Moment hierarchy for the transverse-field Ising ferromagnet on the tetragonal lattice, J = (−1, −0.5), h = 2

Spins 1/2 with Pauli matrices X, Y, Z sit on the infinite tetragonal lattice (square layers in a simple stack). Its 3D cell has one site (A), and A(1,0,0) is A shifted by (1,0,0) cells. Each cell's three bonds form two symmetry classes:
class 1, J₁ = −1: A–A(1,0,0), A–A(0,1,0) (in a layer, making sheets)
class 2, J₂ = −0.5: A–A(0,0,1) (between layers, making chains)
H = Σ J ZᵢZⱼ − h Σ Xᵢ counts each bond once, with h = 2. Bound the ground-state energy per site, e.

Bounds and proved ranges are rounded outwards (lower ends down, upper ends up). Gaps and percentages come from the printed numbers.

Let z₁, z₂ be the means of ⟨ZZ⟩ over each class and x that of ⟨X⟩ over the sites. Then e = −2z₁ − 0.5 z₂ − 2x. A site's X term anticommutes with its half of its bonds, of norm 2.5. Their squares add, so e ≥ −√(2² + 2.5²) ≥ −3.2016.

Any state bounds e from above. These repeat a unit along the given cell vectors, perhaps with commuting or disjoint gates on top, so that interval arithmetic can evaluate them on the infinite lattice.
optimized unit | repeated by | e ≤
one unentangled spin | (1,0,0) (0,1,0) (0,0,1) | −2.9 + 10⁻⁶
one spin with 3 commuting gates exp(−iθSᶻSᶻ), one a bond, in local axes | (1,0,0) (0,1,0) (0,0,1) | −2.9035
one 15-site cluster | (2,0,−1) (1,0,2) (0,3,0) | −2.9023
one 15-site cluster joined by three 4-site and one 2-site gate | (2,0,−1) (1,0,2) (0,3,0) | −2.9033

The matrix ⟨P†Q⟩ over any list of operators is positive semidefinite in every state. A ground state averaged over symmetries keeps its energy, so entries can be equated under translations and 16 point operations, and many vanish or coincide by spin symmetries and time reversal. Optimizing over the remaining entries, or moments, is a semidefinite program, whose dual certificate is verified in interval arithmetic. The list is centred on A, with 1 included, and reach is the sum of an operator's sites' distances from the centre, in bonds. For example, with A, A(1,0,0), A(0,0,1), A(−1,0,0) as sites 0 to 3, the matrix's real part includes
P \ Q | Z₀ | Z₁ | Z₂ | Z₃ | iY₀
Z₀ | 1 | z₁ | z₂ | z₁ | x
Z₁ | z₁ | 1 | ⟨Z₁Z₂⟩ | ⟨Z₁Z₃⟩ | 0
Z₂ | z₂ | ⟨Z₁Z₂⟩ | 1 | ⟨Z₁Z₂⟩ | 0
Z₃ | z₁ | ⟨Z₁Z₃⟩ | ⟨Z₁Z₂⟩ | 1 | 0
iY₀ | x | 0 | 0 | 0 | 1

rung | operators added (how many) | moments | e ≥ | relative gap to −2.9035 | uncertified z₁, z₂, x | seconds
1 | X, Y, Z to reach 1 (21); H's own bond strings to reach 1 (6) | 24 | −2.9663 | 2.2% | 0.82, 0.81, 0.46 | <0.1
2 | X, Y, Z to reach 2 (75); H's own bond strings to reach 3 (36) | 132 | −2.9306 | 0.93% | 0.83, 0.82, 0.43 | <0.1
3 | other Pauli strings on bonds to reach 1 (48) | 243 | −2.9119 | 0.29% | 0.83, 0.83, 0.42 | 0.1
4 | products of spins two steps apart to reach 2 (297) | 1130 | −2.9062 | 0.093% | 0.83, 0.83, 0.41 | 2
5 | X, Y, Z to reach 3 (189); three-spin products to reach 2 (405) | 2985 | −2.9045 | 0.034% | 0.83, 0.83, 0.41 | 20
Three-spin products live on connected triples.

Starting from rung 4's −2.9062, each group of operators is either dropped or extended by one shell, and the extensions' gains were used to choose rung 5:
operators | e ≥ if dropped | next reach (how many) | moments | e ≥ if extended
X, Y, Z | −2.9066 | 3 (189) | 1696 | −2.9056
H's own bond strings | −2.9065 | 5 (114) | 1635 | −2.9062
other Pauli strings on bonds | −2.9069 | 3 (288) | 2507 | −2.9050
products of spins two steps apart | −2.9119 | not run | – | –
three-spin products | absent | 2 (405) | 1425 | −2.9046
Dropping products of spins two steps apart costs most, 0.0057 or 211% of that rung's gap. Of the extensions that were run, that of three-spin products gains most, 0.0016 or 59% of that rung's gap. Adding other Pauli strings on bonds gained 0.0187 at first, but only 0.0007 of that is lost by dropping them now.

Rung 5 raises the −3.2016 found by hand to −2.9045, with a separate certificate that isn't printed. So −2.9045 ≤ e ≤ −2.9035. Quantum Monte Carlo on 1000 sites at temperature 1/10 gives an uncertified −2.9036 ± 0.0006. Minimizing and maximizing a mean under rung 4 and e ≤ −2.9035 bounds it too.
symmetry-averaged mean | rung 5, uncertified | best trial state | proved range
z₁ | 0.835 | 0.836 | 0.804 to 0.860
z₂ | 0.832 | 0.834 | 0.800 to 0.858
x | 0.409 | 0.407 | 0.378 to 0.447
ZZ on A–A(1,1,0) (2 steps) | 0.831 | not run | 0.799 to 0.857
ZZ on A–A(1,0,1) (2 steps) | 0.831 | not run | 0.798 to 0.857
ZZ on A–A(1,1,1) (3 steps) | 0.831 | not run | 0.798 to 0.858
ZZ on A–A(2,1,0) (3 steps) | 0.831 | not run | not run
ZZ on A–A(2,1,1) (4 steps) | 0.831 | not run | not run

At other values of h, rung 4 and a state with commuting gates, its repeating unit and angles chosen afresh for each row, give these bounds, beside the rung's uncertified means:
h | e ≥ | e ≤ | relative gap | z₁ | z₂ | x | ZZ on A–A(1,1,0)
0.5 | −2.5251 | −2.5250 | 0.0040% | 0.99 | 0.99 | 0.10 | 0.99
1 | −2.6004 | −2.6002 | 0.0077% | 0.96 | 0.96 | 0.20 | 0.96
1.5 | −2.7270 | −2.7261 | 0.033% | 0.91 | 0.91 | 0.31 | 0.91
2.5 | −3.1402 | −3.1336 | 0.21% | 0.73 | 0.73 | 0.52 | 0.72
3 | −3.4316 | −3.4181 | 0.39% | 0.60 | 0.59 | 0.64 | 0.59
4 | −4.1941 | −4.1585 | 0.86% | 0.28 | 0.24 | 0.88 | 0.23